Ground-state bootstrap of two coupled Kerr oscillators and one linear mode with two-photon driving

Bosonic modes a, b and c have, with no cut-off on the number of quanta,
  H = a†²a² − a†a − 0.5(a†² + a²) + b†²b² − b†b − 0.5(b†² + b²) + 4c†c − 0.5(a†²b + b†a²) − 0.5(b†²c + c†b²).
Bound its lowest eigenvalue E₀ on both sides.

Bounds, including derived ones, are rounded outwards (lower ones down, upper ones up). Widths and growth factors come from the printed numbers.

Means are taken in a ground state, averaged over a → −a and complex conjugation, so they are real. The equations of motion are
  [a, H] = 2a†a² − a†b − a† − a
  [b, H] = 2b†b² − 0.5a² − b†c − b† − b
  [c, H] = −0.5b² + 4c
Stationarity, ⟨[O, H]⟩ = 0, gives
  O = b: 2⟨b†b²⟩ − 0.5⟨a²⟩ − ⟨c†b⟩ − 2⟨b⟩ = 0
  O = c: −0.5⟨b²⟩ + 4⟨c⟩ = 0
  O = a²: 4⟨a†a³⟩ − 2⟨a†ab⟩ − 2⟨a†a⟩ − ⟨b⟩ − 1 = 0
  O = b²: 4⟨b†b³⟩ − ⟨a²b⟩ − 2⟨b†bc⟩ − 2⟨b†b⟩ − ⟨c⟩ − 1 = 0
  O = c²: −⟨b²c⟩ + 8⟨c²⟩ = 0
No operator lowers the ground energy, so ⟨O†[H, O]⟩ ≥ 0:
  O = a: −2⟨a†²a²⟩ + ⟨b†a²⟩ + ⟨a²⟩ + ⟨a†a⟩ ≥ 0
  O = a†: 2⟨a†²a²⟩ − ⟨b†a²⟩ − ⟨a²⟩ + 3⟨a†a⟩ − 1 ≥ 0
  O = b: −2⟨b†²b²⟩ + 0.5⟨b†a²⟩ + ⟨c†b²⟩ + ⟨b²⟩ + ⟨b†b⟩ ≥ 0
  O = b†: 2⟨b†²b²⟩ − 0.5⟨b†a²⟩ − ⟨c†b²⟩ − ⟨b²⟩ + 3⟨b†b⟩ − 1 ≥ 0
  O = a†a: 2⟨b†a²⟩ + 2⟨a²⟩ ≥ 0
  O = a†b: 2⟨a†²b†a²b⟩ − 2⟨a†b†²ab²⟩ + 0.5⟨a†b†a³⟩ − ⟨b†²a²b⟩ + ⟨a†c†ab²⟩ − ⟨b†a²b⟩ + ⟨a†ab²⟩ + 4⟨a†b†ab⟩ − 2⟨b†²b²⟩ + 0.5⟨b†a²⟩ + ⟨c†b²⟩ + ⟨b²⟩ ≥ 0

For a short certificate, H equals −4.5 + v†Gv, where the positive pivots of G's Gaussian elimination show that it is a sum of squares:
  v = (b², a², c, b†b, a†a, b, b†, 1), G = [0.33, 0, −0.5, 0, 0, −0.041, 0, −0.315; 0, 0.693, 0, 0, 0, −0.5, 0, −0.5; −0.5, 0, 4, 0, 0, 0, 0, 0; 0, 0, 0, 0.67, 0, 0.373, −0.332, −1.21; 0, 0, 0, 0, 0.307, 0, 0, −0.6535; −0.041, −0.5, 0, 0.373, 0, 0.584, −0.185, −0.265; 0, 0, 0, −0.332, 0, −0.185, 0.166, 0.597; −0.315, −0.5, 0, −1.21, −0.6535, −0.265, 0.597, 4.334], pivots ≈ 0.33, 0.69, 3.2, 0.67, 0.31, 0.0093, 0.0015, 0.021
So E₀ ≥ −4.5.

By themselves, squares O†O with O above weight 2 add nothing, since their leading terms can't cancel. They count in the rows that impose both ⟨O†O⟩ ≥ 0 and ⟨O†[H, O]⟩ ≥ 0. The weights are 1 for a and b and 2 for c. The table has the least and greatest ⟨H⟩ that the constraints allow, for all O up to a weight, from exactly checked semidefinite duals. The width between them is relative to 0.401, the best upper bound's gain over the best coherent state, whose energy is about −3.496.

constraints | free moments | lower | upper | width | seconds
squares only | 32 | −4.079 | none | — | 0.04
both, weight 2 | 43 | −4.079 | −0.748 | 8.3 | 0.1
both, weight 3 | 154 | −3.959 | −1.864 | 5.2 | 3
both, weight 4 | 380 | −3.8968261 | −3.835 | 0.15 | 75

A trial state with 18 oscillator states a mode gives E₀ ≤ −3.8968246. With constraints left out at weight 3, each bound's distance from the opposite end of the best interval, [−3.8968261, −3.8968246], grows by the factor in brackets:

restriction | lower | upper
O above weight 2 only annihilates | −4.040 (×2.3) | −1.300 (×1.3)
O above weight 2 has at most one creation operator | −3.986 (×1.4) | −1.604 (×1.1)
no O above weight 2 mixes modes | −4.076 (×2.9) | −1.092 (×1.4)
⟨O†[H, O]⟩ ≥ 0 only to weight 2, stationarity kept | −3.979 (×1.3) | −1.426 (×1.2)
⟨O†O⟩ only to weight 2 | −4.070 (×2.8) | −1.359 (×1.2)

With ⟨H⟩ at most the trial state's energy, the constraints bound other means, beside uncertified values.

mean of | certified at weight 3 | an optimum with squares only
a†a | [1.66, 1.83] | 1.86
b†b | [1.51, 1.63] | 1.64
c†c | [0.0230, 0.0260] | 0.025
a†²a² | [2.02, 2.49] | 2.32
a†² + a² | [2.72, 3.06] | 2.77
a†b†ab | [2.49, 2.84] | 2.98

The best coherent state, rounded to a = 1.3, b = 1.2 and c = 0.2, gives E₀ ≤ −3.486. The ratio ⟨a†²a²⟩/⟨a†a⟩² is in [0.60, 0.91], so the number distribution is narrower than Poisson's.